A one-dimensional cluster A₄B with contact forces

The real line holds four bosons A of mass 9 and one particle B of mass 5. H = Σpᵢ²/2mᵢ + Σgᵢⱼδ(xᵢ − xⱼ) over ten pairs (ħ = 1), where g(AA) = −1 and g(AB) = −1. Is A₄B stable, and where is the bottom E of its spectrum?

Decimal bounds, including those on the margin of stability, are rounded outwards (lower ones down, upper ones up). Percentages come from the printed bounds.

A pair of reduced mass μ has the cusp exp(−κ|x|), with κ = −μg: κ(AA) = 1 × 9/2 = 9/2 and κ(AB) = 1 × 45/14 = 45/14. So A₂ is bound at −½ × 9/2 × 1 = −9/4 and AB is bound at −½ × 45/14 × 1 = −45/28.

Hall–Post: the internal kinetic energy is the sum of the pairs' relative ones with weights (mᵢ + mⱼ)/41, and each weight divides that pair's energy. That gives E ≥ −6 × (9/4)/(18/41) − 4 × (45/28)/(14/41) = −9717/196 ≥ −49.5766.

Barta: E is at least the least Hψ/ψ of any positive ψ. The product ψ of the ten cusps cancels every δ, and decays in each gap at the rate a = Σκ of the pairs spanning it. With vᵢ = −∂ᵢ ln ψ/mᵢ, the three orderings up to reflection have
ordering | a | v | Hψ/ψ = −Σ½mv² | probability
AAAAB | 117/7, 171/7, 162/7, 90/7 | −13/7, −6/7, 1/7, 8/7, 18/7 | −1521/98 − 162/49 − 9/98 − 288/49 − 810/49 = −2025/49 | 247/527
AAABA | 117/7, 171/7, 162/7, 117/7 | −13/7, −6/7, 1/7, 9/7, 13/7 | −1521/98 − 162/49 − 9/98 − 405/98 − 1521/98 = −270/7 | 190/527
AABAA | 117/7, 171/7, 171/7, 117/7 | −13/7, −6/7, 0, 6/7, 13/7 | −1521/98 − 162/49 − 162/49 − 1521/98 = −1845/49 | 90/527
The least value, in AAAAB, proves E ≥ −2025/49 ≥ −41.3266. The probabilities go as 1/Πa, halved for AABAA with no separate mirror image, and averaging gives E ≤ −675/17 ≤ −39.7058.

The v need not be a gradient. Squaring ∂ᵢ + mᵢvᵢ proves E ≥ −max Σ½mv² whenever the separation speeds of two neighbours, before and after their exchange, add up to at least −2g: 2 for AA and 2 for AB. The optimum rounds to this, with v reversed and negated in mirror images.
ordering | v | Σ½mv²
AAAAB | −1.84, −0.84, 0.16, 1.16, 2.46 | 39.7098
AAABA | −1.87, −0.87, 0.13, 1.23, 1.93 | 39.76245
AABAA | −1.9, −0.9, 0, 0.9, 1.9 | 39.78
In AAAAB, for instance, AA has 2 × 1 = 2 and AB has 1.3 + 0.7 = 2 with AAABA. Hence E ≥ −39.78.

For an upper bound, let the rate in a gap depend freely on the two groups that it separates: a = 16.9 for A–A₃B, 12.4 for B–A₄, 24.5 for A₂–A₂B and 23.1 for AB–A₃.
ordering | probability | v | Σ½mv² | contacts Σga
AAAAB | 0.4809 | −169/90, −38/45, 7/45, 107/90, 2.48 | 40.92 | −16.9 − 24.5 − 23.1 − 12.4 = −76.9
AAABA | 0.3528 | −169/90, −38/45, 7/45, 1.24, 169/90 | 38.90 | −16.9 − 24.5 − 23.1 − 16.9 = −81.4
AABAA | 0.1663 | −169/90, −38/45, 0, 38/45, 169/90 | 38.15 | −16.9 − 24.5 − 24.5 − 16.9 = −82.8
The unrounded entries give E ≤ −39.7226, and sums of 3, 8 and 24 such functions, with identical particles told apart and then symmetrized, give −39.7267, −39.7280 and −39.7286 (5.4 s).

Against E ≤ −39.7286, relative gaps are 25% for Hall–Post, 4.0% for Barta and 0.027% for the unrounded v, whose bound is −39.7395 (10 ms). Uncertified, the optimum's multipliers (and the trial state) give probability 0.490 (0.483) to AAAAB, 0.348 (0.352) to AAABA and 0.162 (0.165) to AABAA, while ⟨δ⟩ is 8.51 (8.53) for AA and 7.10 (7.07) for AB.

The same bound on the fragments gives thresholds of −45/2 for B + A₄, at least −19.2284 for A + A₃B, −297/28 for AB + A₃ and at least −9.5175 for A₂ + A₂B. So A₄B is stable, by at least 17.2286 and at most 17.2395, against B + A₄.